Density-matrix bounds for AsO⁺ as its bond stretches, (6e, 6o)

The bond length is set to r = 1.3, 1.56, 1.9, 2.3, 2.7, 3.1 and 3.9 Å. At each point H is the Coulomb Hamiltonian of 6 electrons in the 6 natural orbitals of a ¹A₁ CASSCF/def2-SVP solution, with 17 inner orbitals (10 a₁, 1 a₂, 3 b₁, 3 b₂) kept full. This finite model is defined by its integrals in double precision, and its lower bounds say nothing about the continuum.

Orbitals at 1.56 Å (C2v labels; main atomic weights):
1 (a₁): σ; O 2p 70%, As 4p 25%
2 (b₁), 3 (b₂): π; O 2p 74%, As 4p 24%
4 (b₁), 5 (b₂): π*; As 4p 63%, O 2p 24%, non-valence 13%
6 (a₁): σ*; As 4p 45%, O 2p 16%, non-valence 21%

E(r) is H's lowest singlet eigenvalue, in millihartree (mEh) from −2308.363 hartree. The correlation energy will mean its depth below the restricted Hartree–Fock solution of H that is reached from Φ, the closed-shell determinant of these orbitals with most weight in that state. How do the lower bounds hold up along this path, and do MP2 or coupled cluster fall below them?

Energy bounds are rounded outwards (lower ones down, upper ones up), and MP2, CCSD and CCSD(T) energies towards E. The bounds' gaps, and the percentages that follow, come from the printed numbers, and are rounded up where marked ≤.

⟨H⟩ is linear in the one- and two-electron density matrices (the moments), so its minimum under conditions that every state obeys is a lower bound, here certified in interval arithmetic. The minimizing moments are called the optimum. With annihilators a, occupations n = a†a and their total N, ⟨B†B⟩ ≥ 0 for any linear combination B of monomials aa (D), a†a† (Q) or a†a (G). For aaa (T1) or a†aa (T2), the three-electron terms cancel in ⟨B†B + BB†⟩ ≥ 0. The moments are spin-invariant, and obey the sum rules ⟨X(N − 6)⟩ = ⟨XS_z⟩ = 0 for X = 1 or a†a.

Full CI gives the trial state Ψ (¹A₁), which is numerically exact, so the gaps below are the lower bounds' own slack.
r | natural occupations | weight of Φ | correlation energy | E ≤
1.3 Å | 1.98 1.96 1.96 0.04 0.04 0.02 | 0.95 | 113 | 6.122
1.56 Å | 1.97 1.93 1.93 0.07 0.07 0.03 | 0.92 | 150 | −150.168
1.9 Å | 1.93 1.85 1.85 0.14 0.14 0.07 | 0.83 | 213 | −89.71
2.3 Å | 1.86 1.64 1.64 0.36 0.36 0.14 | 0.62 | 275 | 3.92
2.7 Å | 1.97 1.14 1.14 0.86 0.86 0.03 | 0.27 | 218 | 43.366
3.1 Å | 1.98 1.05 1.05 0.95 0.95 0.02 | 0.21 | 214 | 55.114
3.9 Å | 1.99 1.01 1.01 0.99 0.99 0.01 | 0.19 | 532 | 65.772

Lower bounds, with each gap as a share of the correlation energy:
r | DQ | DQG | DQG+T1 | DQG+T1+T2
1.3 Å | −553 (495%) | 3.41 (2.4%) | 3.97 (1.9%) | 5.653 (0.42%)
1.56 Å | −947 (531%) | −155.48 (3.5%) | −154.61 (3.0%) | −151.304 (0.76%)
1.9 Å | −1269 (554%) | −103.08 (6.3%) | −100.91 (5.3%) | −93.15 (1.6%)
2.3 Å | −1551 (565%) | −21.2 (9.1%) | −17.9 (7.9%) | −5.38 (3.4%)
2.7 Å | −1301 (617%) | 35.47 (3.6%) | 40.38 (1.4%) | 42.902 (0.21%)
3.1 Å | −1135 (556%) | 52.03 (1.4%) | 54.370 (0.35%) | 55.083 (0.014%)
3.9 Å | −1046 (209%) | 64.629 (0.21%) | 65.656 (0.022%) | 65.770 (≤ 0.00038%)
mean seconds | 0.02 | 0.03 | 0.05 | 0.2

Next is the DQG optimum, uncertified. An eigenvalue is the least value of a condition's mean square over B with coefficients of norm 1 (– if above −10⁻⁵).
r | DQG gap | largest difference from Ψ's occupations | T1 eigenvalue | T2 eigenvalue | gap closed by T1
1.3 Å | 2.712 | 0.0029 | −0.0013 | −0.0019 | 21%
1.56 Å | 5.312 | 0.0078 | −0.0013 | −0.0035 | 16%
1.9 Å | 13.37 | 0.026 | −0.0058 | −0.014 | 16%
2.3 Å | 25.12 | 0.030 | −0.021 | −0.037 | 13%
2.7 Å | 7.896 | 0.050 | −0.026 | −0.050 | 62%
3.1 Å | 3.084 | 0.035 | −0.013 | −0.022 | 76%
3.9 Å | 1.143 | 0.020 | −0.023 | −0.040 | 90%

At 1.56 Å, Ψ has the leading weights |222000⟩ 0.920, |211110⟩ 0.019, |202200⟩ 0.015 (digits are occupations of that point's natural orbitals, in order). The DQG optimum violates T1, for example on orbitals 1 [σ], 2 [π], 4 [π*] and 6 [σ*]. Take B₁ = a₄↑a₂↓a₁↑ and B₂ = a₆↑a₁↓a₁↑ (braces are anticommutators).
rounded mean of | Ψ | DQG
{B₁†, B₁} = n₁↑n₂↓n₄↑ + (1−n₁↑)(1−n₂↓)(1−n₄↑) = 1 − n₁↑ − n₂↓ − n₄↑ + n₁↑n₂↓ + n₁↑n₄↑ + n₂↓n₄↑ | 0.01637 | 0.01707
{B₂†, B₂} = n₁↑n₁↓n₆↑ + (1−n₁↑)(1−n₁↓)(1−n₆↑) | 0.00067 | −0.00011
{B₁†, B₂} = [n₁↑ + (1−n₁↑)]a†₂↓a†₄↑a₆↑a₁↓ = a†₂↓a†₄↑a₆↑a₁↓ | 0.00150 | 0.00214
The last column's −0.00011 for B₂ is already impossible, and the cross term makes it worse. For B = B₁ − 5B₂, ⟨B†B + BB†⟩ = 0.01707 − 25×0.00011 − 10×0.00214 = −0.00708, against 0.01812 in Ψ. Alone, this 2×2 block gives E ≥ −155.46, closing 0.4% of the gap.

That optimum also violates T2, for example on orbitals 1 [σ], 3 [π], 4, 5 [π*] and 6 [σ*]. Take B₁ = a†₄↓a₅↑a₃↑ and B₂ = a†₄↓a₆↑a₁↑.
rounded mean of | Ψ | DQG
{B₁†, B₁} = n₃↑(1−n₄↓)n₅↑ + (1−n₃↑)n₄↓(1−n₅↑) = n₄↓ − n₃↑n₄↓ + n₃↑n₅↑ − n₄↓n₅↑ | 0.00106 | 0.00046
{B₂†, B₂} = n₁↑(1−n₄↓)n₆↑ + (1−n₁↑)n₄↓(1−n₆↑) | 0.00096 | 0.00000
{B₁†, B₂} = [(1−n₄↓) + n₄↓]a†₃↑a†₅↑a₆↑a₁↑ = a†₃↑a†₅↑a₆↑a₁↑ | −0.00052 | −0.00060
In the last column B₂ has a mean square of about zero, which by Cauchy–Schwarz leaves no room for such a cross term. For B = B₁ + B₂, ⟨B†B + BB†⟩ = 0.00046 + 0.00000 − 2×0.00060 = −0.00074, against 0.00098 in Ψ. Alone, this 2×2 block gains next to nothing.

At 2.3 Å, where the DQG gap is largest in mEh, Ψ has the leading weights |222000⟩ 0.621, |220020⟩ 0.083, |202200⟩ 0.083. The DQG optimum violates T2, for example on orbitals 1 [σ], 2, 3 [π] and 6 [σ*]. Take B₁ = a†₂↓a₂↑a₁↑, B₂ = a†₃↓a₃↑a₁↑ and B₃ = a†₆↓a₆↑a₁↑.
rounded mean of | Ψ | DQG
{B₁†, B₁} = n₁↑n₂↑(1−n₂↓) + (1−n₁↑)(1−n₂↑)n₂↓ = n₂↓ + n₁↑n₂↑ − n₁↑n₂↓ − n₂↑n₂↓ | 0.050 | 0.049
{B₂†, B₂} = n₁↑n₃↑(1−n₃↓) + (1−n₁↑)(1−n₃↑)n₃↓ | 0.050 | 0.049
{B₃†, B₃} = n₁↑n₆↑(1−n₆↓) + (1−n₁↑)(1−n₆↑)n₆↓ | 0.017 | 0.005
{B₁†, B₂} = [n₁↑ + (1−n₁↑)]a†₂↑a†₃↓a₃↑a₂↓ = a†₂↑a†₃↓a₃↑a₂↓ | −0.036 | −0.048
{B₁†, B₃} = [n₁↑ + (1−n₁↑)]a†₂↑a†₆↓a₆↑a₂↓ = a†₂↑a†₆↓a₆↑a₂↓ | 0.003 | 0.014
{B₂†, B₃} = [n₁↑ + (1−n₁↑)]a†₃↑a†₆↓a₆↑a₃↓ = a†₃↑a†₆↓a₆↑a₃↓ | 0.003 | 0.014
For B = B₁ + B₂ − B₃, the last column gives ⟨B†B + BB†⟩ = 0.049 + 0.049 + 0.005 − 2×0.048 − 2×0.014 − 2×0.014 = −0.049, against 0.033 in Ψ. Alone, this 3×3 block gives E ≥ −19.8, closing 5.6% of the gap.

That optimum also violates T1, for example on orbitals 1 [σ], 2 [π], 4 [π*] and 6 [σ*]. Take B₁ = a₄↑a₁↓a₁↑ and B₂ = a₆↑a₂↓a₁↑.
rounded mean of | Ψ | DQG
{B₁†, B₁} = n₁↑n₁↓n₄↑ + (1−n₁↑)(1−n₁↓)(1−n₄↑) = 1 − n₁↑ − n₁↓ − n₄↑ + n₁↑n₁↓ + n₁↑n₄↑ + n₁↓n₄↑ | 0.154 | 0.192
{B₂†, B₂} = n₁↑n₂↓n₆↑ + (1−n₁↑)(1−n₂↓)(1−n₆↑) | 0.013 | 0.004
{B₁†, B₂} = [n₁↑ + (1−n₁↑)]a†₁↓a†₄↑a₆↑a₂↓ = a†₁↓a†₄↑a₆↑a₂↓ | 0.037 | 0.043
In the last column the cross term's size exceeds the Cauchy–Schwarz limit √(0.192×0.004) = 0.028. For B = B₁ − 4B₂, ⟨B†B + BB†⟩ = 0.192 + 16×0.004 − 8×0.043 = −0.088, against 0.066 in Ψ. Alone, this 2×2 block gains next to nothing.

At 3.9 Å, Ψ has the leading weights |211110⟩ 0.248, |222000⟩ 0.192, |202200⟩ 0.186. The DQG optimum violates T1, for example on orbitals 2, 3 [π] and 5 [π*]. Take B₁ = a₃↓a₃↑a₂↑ and B₂ = a₅↓a₅↑a₂↑.
rounded mean of | Ψ | DQG
{B₁†, B₁} = n₂↑n₃↑n₃↓ + (1−n₂↑)(1−n₃↑)(1−n₃↓) = 1 − n₂↑ − n₃↑ − n₃↓ + n₂↑n₃↑ + n₂↑n₃↓ + n₃↑n₃↓ | 0.375 | 0.497
{B₂†, B₂} = n₂↑n₅↑n₅↓ + (1−n₂↑)(1−n₅↑)(1−n₅↓) | 0.375 | 0.311
{B₁†, B₂} = [n₂↑ + (1−n₂↑)]a†₃↑a†₃↓a₅↓a₅↑ = a†₃↑a†₃↓a₅↓a₅↑ | −0.375 | −0.404
In the last column the cross term's size exceeds the Cauchy–Schwarz limit √(0.497×0.311) = 0.393. For B = 3B₁ + 4B₂, ⟨B†B + BB†⟩ = 9×0.497 + 16×0.311 − 24×0.404 = −0.247, against 0.375 in Ψ. Alone, this 2×2 block gains next to nothing.

MP2, CCSD (iterated from the CISD amplitudes) and CCSD(T) are floating-point values for the same H, on the restricted Hartree–Fock solution that Φ relaxes to. A value below a lower bound is marked with the first rung that shows it. A – means that the method was not run, the reference being too poor, or did not converge. Unmarked values lie above E.
r | HOMO–LUMO gap (hartree) | MP2 | CCSD | CCSD(T)
1.3 Å | 1.04 | 4.95 < DQG+T1+T2 | 7.35 | 6.99
1.56 Å | 0.76 | −164.0 < DQG | −146.5 | −148.0
1.9 Å | 0.50 | −135.5 < DQG | −74.4 | −84.7
2.3 Å | 0.33 | 163.4 | 47.0 | −65.2 < DQG
2.7 Å | 0.30 | 245.4 | – | –
3.1 Å | 0.30 | 254.9 | – | –
3.9 Å | 0.14 | −534.3 < DQG | – | –
MP2 is below this H's exact energy at 1.3 Å, 1.56 Å, 1.9 Å and 3.9 Å, at 3.9 Å by at least 65.770 − (−534.3) = 600.07 mEh (113% of the correlation energy). CCSD(T) is below this H's exact energy at 2.3 Å, by at least −5.38 − (−65.2) = 59.82 mEh (22% of the correlation energy).

One point's lower bound and another's upper bound enclose E(3.9 Å) − E(1.56 Å), which the trial energies put at 215.94.
conditions | at least | at most | width over that
DQG | 64.629 − (−150.168) = 214.797 | 65.772 − (−155.48) = 221.252 | 3.0%
DQG+T1 | 65.656 − (−150.168) = 215.824 | 65.772 − (−154.61) = 220.382 | 2.1%
DQG+T1+T2 | 65.770 − (−150.168) = 215.938 | 65.772 − (−151.304) = 217.076 | 0.53%
DQG proves that 1.56 Å is the lowest of these points in this orbital space, whereas DQ cannot rule out 1.3 Å, 1.9 Å, 2.3 Å, 2.7 Å, 3.1 Å or 3.9 Å.